Bounds without integrals for a linear rotor in an axial field

(a) A linear rotor has H = L² + V with V = −4 cos²θ, in units of its rotational constant. E₀ is its lowest energy. Enclose E₀ between the extremes of local energies.
(b) As in (a), with V = −10 cos²θ.
(c) As in (a), with V = −16 cos²θ.

Bounds are rounded outwards (lower ones down, upper ones up). Gaps and percentages come from the rounded numbers as printed.

(a) The ground state has no node, so work among functions of θ alone. Here ∇²ψ = ψ″ + ψ′ cot θ, with weight sin θ. With c = cos θ ∈ [−1, 1], V = −4c².

The positive function φ = exp(−∫W dθ) has the local energy U = Hφ/φ = V + div W − W², where div W = W′ + W cot θ. Barta's inequality gives E₀ ≥ inf U. If φ has finite energy, its energy is an average of U, so E₀ ≤ sup U too.

With W = ac sin θ, U = a²c⁴ + (−a² + 3a − 4)c² − a, and inf U is largest near a = 1.28. For W = (4c/3) sin θ,
  div W = 4c² − 4/3 and W² = 16c²/9 − 16c⁴/9
  U = 16c⁴/9 − 16c²/9 − 4/3
  U + 16/9 = 16c⁴/9 − 16c²/9 + 4/9 = (16/9)(c² − 1/2)² ≥ 0
so E₀ ≥ −16/9 > −1.778.

The same form can make sup U small instead. For W = (4c/3) sin θ,
  div W = 4c² − 4/3 and W² = 16c²/9 − 16c⁴/9
  U = 16c⁴/9 − 16c²/9 − 4/3
  −4/3 − U = 16c²/9 − 16c⁴/9 = (16/9)c²(1 − c²) ≥ 0
so E₀ ≤ −4/3 < −1.333. Here φ is smooth and bounded.

With W = (bc³ + ac) sin θ, U = b²c⁸ + (2ab − b²)c⁶ + (a² − 2ab + 5b)c⁴ + (−a² + 3a − 3b − 4)c² − a, and inf U is largest near a = 1.53 and b = −0.339. For W = (25c/16 − 3c³/8) sin θ,
  div W = −15c⁴/8 + 93c²/16 − 25/16 and W² = −9c⁸/64 + 21c⁶/16 − 925c⁴/256 + 625c²/256
  U = 9c⁸/64 − 21c⁶/16 + 445c⁴/256 − 161c²/256 − 25/16
  U + 49/30 = (c² − 1/4)²[(1 − c²)(141/128 − 9c²/64) + 7/1024] + 3c²/1024 + 383/245760 ≥ 0
so E₀ ≥ −49/30 > −1.634.

The same form can make sup U small instead. For W = (25c/16 − 3c³/8) sin θ,
  div W = −15c⁴/8 + 93c²/16 − 25/16 and W² = −9c⁸/64 + 21c⁶/16 − 925c⁴/256 + 625c²/256
  U = 9c⁸/64 − 21c⁶/16 + 445c⁴/256 − 161c²/256 − 25/16
  −25/16 − U = c²(c² − 3/4)²(141/128 − 9c²/64) + c²(19/2048 − 7c²/1024) ≥ 0
so E₀ ≤ −25/16 < −1.562. Here φ is smooth and bounded.

So −1.634 ≤ E₀ ≤ −1.562, a gap of 3.0% of the zero-point energy (2.41). Numerically (uncertified) E₀ ≈ −1.5945. On the same scale the lower bounds −1.778 and −1.634 miss it by 7.6% and 1.6%, and the upper bounds −1.333 and −1.562 by 11% and 1.3%.

(b) With c = cos θ ∈ [−1, 1], V = −10c².

With W = ac sin θ, U = a²c⁴ + (−a² + 3a − 10)c² − a, and inf U is largest near a = 2.52. For W = (5c/2) sin θ,
  div W = 15c²/2 − 5/2 and W² = 25c²/4 − 25c⁴/4
  U = 25c⁴/4 − 35c²/4 − 5/2
  U + 89/16 = 25c⁴/4 − 35c²/4 + 49/16 = (25/4)(c² − 7/10)² ≥ 0
so E₀ ≥ −89/16 > −5.57.

The same form can make sup U small instead. For W = (10c/3) sin θ,
  div W = 10c² − 10/3 and W² = 100c²/9 − 100c⁴/9
  U = 100c⁴/9 − 100c²/9 − 10/3
  −10/3 − U = 100c²/9 − 100c⁴/9 = (100/9)c²(1 − c²) ≥ 0
so E₀ ≤ −10/3 < −3.33. Here φ is smooth and bounded.

With W = (bc³ + ac) sin θ, U = b²c⁸ + (2ab − b²)c⁶ + (a² − 2ab + 5b)c⁴ + (−a² + 3a − 3b − 10)c² − a, and inf U is largest near a = 3.53 and b = −1.11. For W = (19c/5 − 7c³/5) sin θ,
  div W = −7c⁴ + 78c²/5 − 19/5 and W² = −49c⁸/25 + 63c⁶/5 − 627c⁴/25 + 361c²/25
  U = 49c⁸/25 − 63c⁶/5 + 452c⁴/25 − 221c²/25 − 19/5
  U + 26/5 = (1 − c²)[(c² − 2/5)²(1721/375 − 49c²/25) + (1681/375)(c² − 79/205)²] ≥ 0
so E₀ ≥ −26/5 = −5.2.

The same form can make sup U small instead. For W = (23c/5 − 21c³/10) sin θ,
  div W = −21c⁴/2 + 201c²/10 − 23/5 and W² = −441c⁸/100 + 2373c⁶/100 − 1012c⁴/25 + 529c²/25
  U = 441c⁸/100 − 2373c⁶/100 + 1499c⁴/50 − 553c²/50 − 23/5
  −23/5 − U = c²(c² − 5/6)²(5301/800 − 441c²/100) + (7803/800)c²(c² − 83/102)² ≥ 0
so E₀ ≤ −23/5 = −4.6. Here φ is smooth and bounded.

So −5.20 ≤ E₀ ≤ −4.60, a gap of 12% of the zero-point energy (5.02). Numerically (uncertified) E₀ ≈ −4.977. On the same scale the lower bounds −5.57 and −5.20 miss it by 12% and 4.4%, and the upper bounds −3.33 and −4.60 by 33% and 7.5%.

(c) With c = cos θ ∈ [−1, 1], V = −16c².

With W = ac sin θ, U = a²c⁴ + (−a² + 3a − 16)c² − a, and inf U is largest near a = 3.39. For W = (7c/2) sin θ,
  div W = 21c²/2 − 7/2 and W² = 49c²/4 − 49c⁴/4
  U = 49c⁴/4 − 71c²/4 − 7/2
  U + 159/16 = 49c⁴/4 − 71c²/4 + 103/16 = (49/4)(c² − 71/98)² + 3/392 ≥ 0
so E₀ ≥ −159/16 > −9.94.

The same form can make sup U small instead. For W = 5c sin θ,
  div W = 15c² − 5 and W² = 25c² − 25c⁴
  U = 25c⁴ − 26c² − 5
  −5 − U = 26c² − 25c⁴ = c²(26 − 25c²) ≥ 0
so E₀ ≤ −5. Here φ is smooth and bounded.

With W = (bc³ + ac) sin θ, U = b²c⁸ + (2ab − b²)c⁶ + (a² − 2ab + 5b)c⁴ + (−a² + 3a − 3b − 16)c² − a, and inf U is largest near a = 4.93 and b = −1.64. For W = (29c/6 − 3c³/2) sin θ,
  div W = −15c⁴/2 + 19c² − 29/6 and W² = −9c⁸/4 + 67c⁶/4 − 1363c⁴/36 + 841c²/36
  U = 9c⁸/4 − 67c⁶/4 + 1093c⁴/36 − 733c²/36 − 29/6
  U + 237/25 = (c² − 3/5)²[(1 − c²)(59/5 − 9c²/4) + 401/450] + (146/1875 − 83c²/1125) ≥ 0
so E₀ ≥ −237/25 = −9.48.

The same form can make sup U small instead. For W = (8c − 5c³) sin θ,
  div W = −25c⁴ + 39c² − 8 and W² = −25c⁸ + 105c⁶ − 144c⁴ + 64c²
  U = 25c⁸ − 105c⁶ + 119c⁴ − 41c² − 8
  −8 − U = −25c⁸ + 105c⁶ − 119c⁴ + 41c² = c²(c² − 2/3)²(9179/300 − 25c²) + (4107/100)c²(c² − 272/333)² ≥ 0
so E₀ ≤ −8. Here φ is smooth and bounded.

So −9.48 ≤ E₀ ≤ −8.00, a gap of 22% of the zero-point energy (6.85). Numerically (uncertified) E₀ ≈ −9.151. On the same scale the lower bounds −9.94 and −9.48 miss it by 12% and 4.8%, and the upper bounds −5.00 and −8.00 by 61% and 17%.